Is there a complete gap above band 8 of a hexagonal lattice with plane group p6mm?

An atom in the infinite continuum has H = −∇² + V with

V = 1.5 [cos 2x + cos 2y + cos(2x − 2y)] − [cos 3x + cos 3y + cos(3x − 3y)].

The coordinates are the phases bᵢ·r of the cell's reciprocal basis, so ∇² = ∂x² + ∂x∂y + ∂y², with energies in units of ħ²b₁²/2m. Reciprocal vectors G = (h, j) have integer entries, and |G|² = h² + hj + j². Bound Δ = min E₉(k) − max E₈(k), over the whole Brillouin zone of the primitive cell.

Bounds are rounded outwards (lower ones down, upper ones up), and squared distances are rounded up. Percentages and bounds on Δ come from the printed numbers, unless marked “before rounding” or “by slope”.

Term by term V ≥ −(1.5×3 + 1×3) = −7.5, and subdividing the cell proves V ≥ v = −5.26. Treated as separate oscillators (uncertified), the wells give Δ ≈ 2.9.

well at (in units of π) | per primitive cell | V | curvatures κ | quanta √(2κ) | lowest level
(2/3, 4/3) | 2 | −5.25 | 18.0, 18.0 | 6.00, 6.00 | 0.75
(0, 0.60) | 6 | −3.55 | 9.07, 18.2 | 4.26, 6.03 | 1.60
(0, 0) | 1 | 1.50 | 4.50, 4.50 | 3.00, 3.00 | 4.50

Symmetry and time reversal leave 1/12 of the zone, a triangle with corners Γ = (0, 0), M = (1/2, 0) and K = (1/3, 1/3), where |k|² ≤ 1/3. Plane waves up to a cutoff give upper bounds. On the rest H(k) ≥ d(G) = (|G| − |k|max)² − 5.26. If every d exceeds 2.6, subtracting Σ V|G⟩⟨G|V/(d − 2.6) over them (Schur) gives a lower matrix, whose levels below 2.6 are lower bounds at every k. Where a coarse search puts the edges, the two matrices give:

G² up to | waves | least d | E₈ at Γ | E₉ at K
3 | 13 | (√4 − 0.577)² − 5.26 ≈ −3.2 | ≤ 2.001, no lower bound | ≤ 2.963, no lower bound
4 | 19 | (√7 − 0.577)² − 5.26 ≈ −1.0 | ≤ 2.001, no lower bound | ≤ 2.137, no lower bound
13 | 55 | (√16 − 0.577)² − 5.26 ≈ 6.5 | [1.558, 1.611] | [1.704, 1.822]
27 | 97 | (√28 − 0.577)² − 5.26 ≈ 17.0 | [1.5839, 1.5903] | [1.7737, 1.7751]
49 | 187 | (√52 − 0.577)² − 5.26 ≈ 38.8 | [1.586759, 1.586776] | [1.774212, 1.774226]

With 187 waves, the symmetry points and corners show that Δ ≤ 1.775 − 1.586 = 0.189:

k | levels for V = 0 | lower bands, roughly | E₈ | E₉
Γ | 0, 1 (×6), 3 (×6) | −0.81, −0.48, −0.05, −0.05, 0.13, 0.54, 0.54 | [1.586, 1.587] | [2.504, 2.505]
M | 1/4 (×2), 3/4 (×2), 7/4 (×4), 9/4 (×2) | −0.69, −0.61, −0.28, −0.09, 0.28, 0.67, 0.87 | [1.436, 1.437] | [1.841, 1.842]
K | 1/3 (×3), 4/3 (×3), 7/3 (×6) | −0.64, −0.64, −0.37, 0.10, 0.10, 0.83, 0.83 | [1.413, 1.414] | [1.774, 1.775]

In between, use that H(k) − |k|² is affine in k. Cut the domain into six cells and freeze the eight lowest states of each centre. Their top Ritz value is at least E₈ and convex in k, so the corners prove E₈ ≤ 1.600:

corners | top Ritz value there
Γ, (1/8, 0), (1/24, 1/24) | 1.600, 1.579, 1.582
(1/24, 1/24), (1/8, 0), (1/12, 1/12) | 1.586, 1.572, 1.566
(1/12, 1/12), (1/4, 0), (1/6, 1/6) | 1.580, 1.536, 1.515
(1/8, 0), (1/4, 0), (1/12, 1/12) | 1.574, 1.536, 1.573
(1/6, 1/6), M, K | 1.553, 1.500, 1.468
(1/4, 0), M, (1/6, 1/6) | 1.538, 1.493, 1.538

For E₉, cut the domain afresh, and in each cell add to the lower matrix a large multiple of the projector on the centre's eight lowest states. That has rank eight, so the least eigenvalue μ is still at most E₉. For any point c, μ − |k − c|² is concave in k, so its least value at the corners bounds the whole cell. With rounded entries this gives E₉ ≥ 1.722:

corners | μ there | c | squared distance to c | least difference
Γ, (1/4, 0), (1/6, 1/6) | 2.490, 2.120, 2.042 | (1/6, 1/6) | 0.084, 0.021, 0 | 2.042
(1/6, 1/6), (1/3, 1/12), (1/4, 1/4) | 2.043, 1.906, 1.831 | (1/4, 1/4) | 0.021, 0.021, 0 | 1.831
(1/4, 0), M, (1/6, 1/6) | 2.111, 1.738, 2.038 | M | 0.063, 0, 0.084 | 1.738
(1/4, 1/4), (1/3, 1/12), K | 1.841, 1.887, 1.722 | K | 0.021, 0.063, 0 | 1.722
(1/3, 1/12), (5/12, 1/6), K | 1.870, 1.802, 1.730 | K | 0.063, 0.021, 0 | 1.730
(1/3, 1/12), M, (5/12, 1/6) | 1.884, 1.829, 1.797 | (5/12, 1/6) | 0.021, 0.021, 0 | 1.797

Conversely, E₈ ≥ 1.586759 at Γ and E₉ ≤ 1.774226 at K, so Δ ≤ 0.187467. The slack is the distance to that, as a share of its size. Now bisect the worst cell repeatedly, each half keeping its parent's bound if that is better. Here the corner values and distances aren't rounded. For comparison, the last column uses only that √(E + 5.26) has slope at most 1 in k, with at least as many cells.

cells | max E₈ ≤ | min E₉ ≥ | Δ ≥ | slack | time | Δ ≥, by slope
1 + 1 | 1.886 | 1.616 | −0.270 | 244% | 29 ms | −3.174
6 + 6 | 1.600 | 1.722 | 0.122 | 35% | 0.2 s | −1.252
24 + 24 | 1.58678 | 1.77400 | 0.18722 | 0.13% | 0.9 s | −0.404
24 + 100 | 1.586776 | 1.774212 | 0.187436 | 0.017% | 3.2 s | −0.014

So 0.187436 ≤ Δ ≤ 0.187467, and the gap is complete. Before rounding, the cutoff's uncertainty in the two levels behind the upper bound makes up nearly all of this interval. Discarding the cells whose bounds rule them out puts the maximum within 0.0091 of Γ and the minimum within 0.0046 of K, up to symmetry, so the gap is indirect. The oscillator estimate is about 15 times the gap.

The same proof at other depths gives:

V scaled by | max E₈ | min E₉ | Δ
0.25 | [2.718, 2.719] | [2.016, 2.017] | [−0.703, −0.701]
0.5 | [2.382, 2.383] | [2.116, 2.117] | [−0.267, −0.265]
0.75 | [2.002, 2.003] | [1.957, 1.958] | [−0.046, −0.044]
1 | [1.586759, 1.586776] | [1.774212, 1.774226] | [0.187436, 0.187467]

The gap opens between 0.75 and 1 times this depth.